Entropy of a five-state model with exclusions on the square lattice

Each site of the infinite square lattice is in one of the states a, b, c, d, e. Nearest neighbours may not form the pairs ad, ae, bb, cc, ce, dd or ee, in either order. All allowed configurations have weight 1. Bound κ = lim Z^(1/N), where Z sums these weights on a rectangle of N sites with free boundaries. The entropy per site is ln κ.

Bounds are rounded outwards (lower ones down, upper ones up), and the gaps between them come from the printed numbers.

Let λₙ and μₙ be the growth factors of Z per row on an open strip and on a cylinder, with rows of n sites. Building Z column by column instead uses a matrix S that is symmetric, because the weights are mirror symmetric. Rayleigh's principle for S, with half of a strip as trial vector, gives κ^(n−m) ≥ λₙ/λₘ for odd m < n, and tr Sⁿ gives κⁿ ≤ μₙ for even n (Calkin–Wilf).

Each growth factor is the top eigenvalue of a transfer matrix T. Rows equivalent under spatial symmetry form one class, as do those joined by a slash, which continue alike. Entry (i, j) sums the weights of all rows of class j that can follow one of class i. Rows that are forbidden, or that nothing can follow, are left out.

Strip of 1, on a, b, c, d, e: T = [1 1 1 0 0; 1 0 1 1 1; 1 1 0 1 0; 0 1 1 0 1; 0 1 0 1 0] maps (46, 52, 45, 41, 30) to (143, 162, 139, 127, 93), so 139/45 ≤ λ₁ ≤ 162/52. Numerically, λ₁ ≈ 3.1036.
Strip of 2, on aa, ab, ac, bc, bd/cd, be, de: T = [1 2 2 2 0 0 0; 1 1 2 1 2 1 0; 1 2 1 1 2 0 0; 1 1 1 1 2 1 1; 0 1 1 1 2 1 1; 0 1 0 1 2 1 1; 0 0 0 1 2 1 1] maps (21, 22, 20, 21, 18, 15, 12) to (147, 155, 142, 147, 126, 106, 84), so 147/21 ≤ λ₂ ≤ 142/20. Numerically, λ₂ ≈ 7.0303. Closing it changes nothing, so μ₂ = λ₂.
Cylinder of 3, on aaa, aab, aac, abc, bcd, bde: T = [1 3 3 6 0 0; 1 2 3 4 2 0; 1 3 2 4 2 0; 1 2 2 3 2 1; 0 1 1 2 2 2; 0 0 0 1 2 2] maps (22, 19, 19, 16, 9, 4) to (232, 199, 199, 168, 96, 42), so 199/19 ≤ μ₃ ≤ 96/9. Numerically, μ₃ ≈ 10.510.

Each eigenvalue lies between a Rayleigh quotient and the largest ratio (Tv)ᵢ/vᵢ of a positive vector (Collatz–Wielandt), and what follows uses those enclosures unrounded, or the exact values. The table takes the best m, and gives the least gap so far in ln κ over the entropy, Δ ≈ 0.84 per site. The time at n = 5 includes finding μ₅.
n | m | κ ≥ | κ ≤ | gap/Δ | time
2 | 1 | 2.2652 | 2.6515 | 19% | <0.01 s
3 | 1 | 2.2815 | – | 18% | <0.01 s
4 | 3 | 2.3058 | 2.3698 | 3.3% | 0.01 s
5 | 3 | 2.3072 | – | 3.2% | 0.05 s
6 | 5 | 2.3098 | 2.3296 | 1.0% | 0.4 s
7 | 5 | 2.3100 | – | 1.0% | 0.6 s
8 | 7 | 2.3105 | 2.3184 | 0.41% | 16 s

Parity matters here: μ₃^(1/3) = 2.190 is below κ. The trial vector may also weight the states a, b, c, d, e along each side of the strip: (10, 10, 9, 7, 6) lifts √(λ₃/λ₁) from 2.2815 to 2.3033, and (4, 4, 4, 3, 3) lifts √(λ₅/λ₃) from 2.3072 to 2.3100.

Altogether 0.8374 ≤ ln κ ≤ 0.8409. With activities exp(∓0.2) for state a, μ₈ gives κ ≤ 2.2143 and κ ≤ 2.5170. By convexity, with κ ≥ 2.3105, its share ρ of the sites obeys 0.21 ≤ ρ ≤ 0.43.